Slowest relaxation of a stirred mixture of 4 species

N particles react by
2A ⇌ C + D, k = 1 forward, 1 back
A + C ⇌ B + D, k = 2 forward, 1 back
A + D ⇌ B + D, k = 6 forward, 3 back
2B ⇌ B + C, k = 3 forward, 6 back
2B ⇌ C + D, k = 3 forward, 12 back
B + D ⇌ 2D, k = 1 forward, 2 back
C + D ⇌ 2D, k = 3 forward, 3 back
at rates k·nn′/N, or k·n(n − 1)/N for like reactants. Bound the master equation's least nonzero decay rate Δ, over all compositions, as N → ∞.

All bounds are rounded outwards (lower ones down, upper ones up). The percentage width comes from the printed bounds.

Write dp/dt = −Hp/N. Detailed balance holds at A:B:C:D = 1:2:1:1, so H is similar to a sum of positive terms hᵢⱼ, one for each pair of particles. Two particles: H = [[2,0,0,0,0,0,−1,0], [0,2,0,0,0,−1,0,0], [0,0,6,0,0,−3,0,0], [0,0,0,12,−6,0,−12,0], [0,0,0,−6,6,0,0,0], [0,−2,−6,0,0,5,0,−4], [−2,0,0,−6,0,0,16,−6], [0,0,0,0,0,−1,−3,10]] on AA,AC,AD,BB,BC,BD,CD,DD; and H = 0 on any other pair. So a pair term has norm at most 24.32.

Upper bounds. The fractions obey a′ = −2a² − 2ac − 6ad + 4bd + 2cd, b′ = 2ac + 6ad − 9b² + 6bc − 5bd + 24cd + 2d², c′ = a² − 2ac + 6b² − 6bc + bd − 16cd + 3d², d′ = a² + 2ac + 3b² − 10cd − 5d². Near an equilibrium, linear observables are eigenfunctions up to an error of order 1/√N, so each nonzero eigenvalue x of the linearized dynamics is at least Δ. Among the species present, its matrix is minus the Jacobian. For absent species it is instead minus the rate matrix of one such particle in that background, which counts as lost when a reaction leaves two of them. For example, by composition A:B:C:D,
0:0:1:0 has [[2,0,0,0], [0,6,0,0], [0,0,0,0], [0,0,0,16]], x(x − 2)(x − 6)(x − 16) = 0, so Δ ≤ 2.
1:2:1:1 has [[12,−4,0,−4], [−8,35,−38,−24], [0,−19,30,8], [−4,−12,8,20]]/5, x(25x³ − 485x² + 2248x − 2976) = 0, so Δ ≤ 2.489.

Lower bounds. H² sums products of pair terms that coincide (≥ 0), share one particle (T) or are disjoint (R ≥ 0). If T + tR ≥ κH for n particles and some fixed t, averaging over the n-subsets of N particles gives T + tR(n − 3)/(N − 3) ≥ κH(N − 2)/(n − 2). For large N the left side is at most H², so Δ ≥ κ/(n − 2).

Lower bounds on Δ as n grows. Knabe's version uses only the n-particle gap ε and the pair term's norm, and the other columns are κ/(n − 2):
n | largest matrix | gap ε of H ≥ | Knabe (ε − 24.32)/(n − 2) | t = 0 | t = 1 | t = 100 | seconds
3 | 19 | 1.94 | none | fails (≈ −7.7) | fails (≈ −7.7) | fails (≈ −7.7) | 0.03
4 | 34 | 4.979 | none | fails (≈ −3.7) | fails (≈ −2.0) | 1.52 | 0.04
5 | 55 | 7.162 | none | fails (≈ −1.7) | fails (≈ −0.091) | 1.900 | 0.04
7 | 119 | 11.62 | none | fails (≈ −0.23) | 0.959 | 1.989 | 0.07
10 | 285 | 17.85 | none | 0.415 | 1.52 | 1.9962 | 0.4

So 1.9962 ≤ Δ ≤ 2, a width of 0.19% of the upper bound. A worst state (uncertified) at n = 10, t = 100 has mean composition 10:≈0:90:≈0%, against 0:0:100:0% for the best equilibrium above.